A particle in a wavy disc with the harmonics 2 and 3

A hard wall follows (1.25ρ cos t, ρ sin t), with ρ = 1 + 0.1 cos 2t + 0.15 cos 3t. Bound the lowest eigenvalue λ of the continuum −∇² inside.

Bounds, including those on the sums u and v, are rounded outwards (lower ones down, upper ones up). Percentages come from the printed bounds.

The area is 1.2703125π, so Faber–Krahn gives λ ≥ 4.552. In polar coordinates, these two sums solve −∇²ψ = k²ψ exactly, for k = 2.21 and 2.39:

u = J₀(2.21r) − 0.14 J₁(2.21r) cos θ + 0.6 J₂(2.21r) cos 2θ + 0.86 J₃(2.21r) cos 3θ
v = J₀(2.39r) − 0.4 J₁(2.39r) cos θ + 0.41 J₂(2.39r) cos 2θ + 0.58 J₃(2.39r) cos 3θ

Along the part of the wall that symmetry doesn't repeat, with each term rounded to three decimals and left out if that gives zero:

t | r, θ | u on the wall | v on the wall
0° | 1.563, 0.0° | −0.373 − 0.022 + 0.279 + 0.327 = 0.211 | −0.401 − 0.016 + 0.173 + 0.239 = −0.005
15° | 1.473, 12.1° | −0.334 − 0.033 + 0.263 + 0.244 = 0.140 | −0.383 − 0.050 + 0.171 + 0.182 = −0.080
30° | 1.252, 24.8° | −0.171 − 0.053 + 0.185 + 0.062 = 0.023 | −0.257 − 0.124 + 0.129 + 0.048 = −0.204
45° | 1.012, 38.7° | 0.090 − 0.060 + 0.053 − 0.064 = 0.019 | −0.007 − 0.161 + 0.039 − 0.051 = −0.180
60° | 0.854, 54.2° | 0.289 − 0.048 − 0.062 − 0.092 = 0.087 | 0.200 − 0.134 − 0.047 − 0.075 = −0.056
75° | 0.822, 71.5° | 0.330 − 0.026 − 0.149 − 0.072 = 0.083 | 0.244 − 0.074 − 0.113 − 0.059 = −0.002
90° | 0.900, 90.0° | 0.230 − 0.210 = 0.020 | 0.138 − 0.158 = −0.020
105° | 1.038, 108.5° | 0.058 + 0.024 − 0.198 + 0.127 = 0.011 | −0.039 + 0.064 − 0.145 + 0.102 = −0.018
120° | 1.175, 125.8° | −0.095 + 0.039 − 0.087 + 0.192 = 0.049 | −0.188 + 0.095 − 0.062 + 0.152 = −0.003
135° | 1.252, 141.3° | −0.171 + 0.046 + 0.063 + 0.100 = 0.038 | −0.257 + 0.107 + 0.044 + 0.078 = −0.028
150° | 1.252, 155.2° | −0.171 + 0.053 + 0.185 − 0.062 = 0.005 | −0.257 + 0.124 + 0.129 − 0.048 = −0.052
165° | 1.211, 167.9° | −0.132 + 0.061 + 0.256 − 0.173 = 0.012 | −0.222 + 0.148 + 0.181 − 0.136 = −0.029
180° | 1.188, 180.0° | −0.108 + 0.065 + 0.277 − 0.206 = 0.028 | −0.200 + 0.159 + 0.197 − 0.162 = −0.006

A fine grid with a bound on the second derivative proves u ≥ 0.0025 and v ≤ −0.0015 on the whole wall. As v(0) = 1, a nodal domain of v lies inside, so λ ≤ 2.39² = 5.7121. If u were negative somewhere inside, that nodal domain would have the level 2.21², and so by Faber–Krahn an area of at least 1.184π. For r ≤ 0.3, |Jₘ(x)| ≤ (x/2)ᵐ/m! gives u ≥ J₀(0.663) − 0.085 > 0. The remaining area 1.1803125π is too small. So u is positive, and by Barta λ ≥ 2.21² = 4.8841. Linear programs for the coefficients, which must leave a margin for the gaps in the grid, give:

highest order | lower | upper | gap/upper | time
0 | 2.36 | 8.63 | 73% | 0.2 s
1 | 2.91 | 7.15 | 59% | 0.3 s
2 | 3.97 | 6.58 | 40% | 0.4 s
4 | 4.91 | 5.62 | 13% | 0.6 s
7 | 5.09 | 5.39 | 5.6% | 0.9 s
11 | 5.18 | 5.30 | 2.3% | 0.8 s
17 | 5.217 | 5.264 | 0.89% | 1.3 s

The best lower bound, 5.217, beats Faber–Krahn by 15%.